Landau levels with both Rashba and Dresselhaus coupling

An electron in the continuum plane has H = ½π² + 0.2(σ_xπ_y − σ_yπ_x) + 0.1(σ_xπ_x − σ_yπ_y) + σ_z, with π = p + (−y, x) for a field B = 2, Pauli matrices σ and ħ = m = e = 1. With n the Landau index, the parity (−1)ⁿσ_z is conserved. Enclose E, the lowest Landau level of parity +1.

Bounds, including intermediate ones, are rounded outwards (lower ones down, upper ones up). Relative gaps come from the printed numbers.

The state (n, σ_z) has energy 2(n + ½) + σ_z. The Rashba term joins (n, ↑) to (n + 1, ↓), with the squared element 2·2·0.2²(n + 1) = 0.16(n + 1). The Dresselhaus term joins (n, ↓) to (n + 1, ↑), with 0.04(n + 1). The sector is a chain with energies aᵢ and bonds bᵢ from i to i + 1:
i | n, spin | aᵢ | bᵢ²
0 | 0, ↑ | 2 | 0.16
1 | 1, ↓ | 2 | 0.08
2 | 2, ↑ | 6 | 0.48
3 | 3, ↓ | 6 | 0.16
4 | 4, ↑ | 10 | 0.8
5 | 5, ↓ | 10 | 0.24
6 | 6, ↑ | 14 | 1.12

Completing the square on the lowering operator leaves 1 + 1 − 0.08 = 1.92 for ↑ and 1 − 1 − 0.02 = −0.02 for ↓, so H ≥ −0.02.

Cutting the chain gives upper bounds. For lower bounds, Cauchy–Schwarz trades each bond b of the tail for shifts −w and −b²/w of its two sites. If the tail then stays above ε, there are at most as many levels below ε as negative pivots dᵢ = aᵢ − ε − bᵢ²/dᵢ₊₁.

Keep 3 sites, with w alternating between 0.11 and 0.02 from b₂ on. Site 3 becomes 6 − 0.02 − 0.48/0.11 ≥ 1.61636, and site 4 becomes 10 − 0.11 − 0.16/0.02 ≥ 1.89000. Every two sites these rise by 1.1 and 0. At ε = 1.59058:
  d₂ = 4.40942 − 0.11 ≈ 4.2994
  d₁ = 0.40942 − 0.08/4.2994 ≈ 0.390813
  d₀ = 0.40942 − 0.16/0.390813 ≈ 0.000017
With no negative pivots, E ≥ 1.59058. The plain cut at ε = 1.59083 has
  d₂ = 4.40917
  d₁ = 0.40917 − 0.08/4.4092 ≈ 0.391026
  d₀ = 0.40917 − 0.16/0.391026 ≈ −0.0000100
With one negative pivot, E ≤ 1.59083.

Keep 5 sites, with w alternating between 0.096 and 0.02 from b₄ on. Site 5 becomes 10 − 0.02 − 0.8/0.096 ≥ 1.646666666, and site 6 becomes 14 − 0.096 − 0.24/0.02 ≥ 1.904000000. Every two sites these rise by 0.67 and 0. At ε = 1.590589688:
  d₄ = 8.409410312 − 0.096 ≈ 8.3134
  d₃ = 4.409410312 − 0.16/8.3134 ≈ 4.3901643
  d₂ = 4.409410312 − 0.48/4.3901643 ≈ 4.3000749962
  d₁ = 0.409410312 − 0.08/4.3000749962 ≈ 0.390805985315
  d₀ = 0.409410312 − 0.16/0.390805985315 ≈ 0.00000000097
With no negative pivots, E ≥ 1.590589688. The plain cut at ε = 1.590589701 has
  d₄ = 8.409410299
  d₃ = 4.409410299 − 0.16/8.40941 ≈ 4.39038399
  d₂ = 4.409410299 − 0.48/4.39038399 ≈ 4.300080454
  d₁ = 0.409410299 − 0.08/4.300080454 ≈ 0.39080599593
  d₀ = 0.409410299 − 0.16/0.39080599593 ≈ −0.00000000091
With one negative pivot, E ≤ 1.590589701.

In exact arithmetic, with gaps relative to the cyclotron energy 2:
sites | first w | lower | upper | relative gap | seconds
1 | 0.42 | 1.57 | 2.01 | 0.22 | 0.03
2 | 0.02 | 1.589 | 1.601 | 0.0060 | 0.03
3 | 0.11 | 1.59058 | 1.59083 | 1.3e-4 | 0.04
4 | 0.02 | 1.5905896 | 1.5905908 | 6.0e-7 | 0.04
5 | 0.096 | 1.590589688 | 1.590589701 | 6.5e-9 | 0.04

The eigenstate's weights on sites 0 to 4 are about 0.4873, 0.5104, 0.0022, 5.5e-5 and 1.3e-7 (uncertified). They give ⟨σ_z⟩ ≈ −0.021.

The first three levels of each parity:
parity | level | lower | upper
+1 | 1 | 1.59058 | 1.59059
+1 | 2 | 2.38866 | 2.38867
+1 | 3 | 5.30115 | 5.30116
−1 | 1 | −0.01018 | −0.01017
−1 | 2 | 3.42628 | 3.42629
−1 | 3 | 4.55213 | 4.55214
The ground level has parity −1, and the first gap lies between 1.60075 and 1.60077, against 2 without spin–orbit coupling.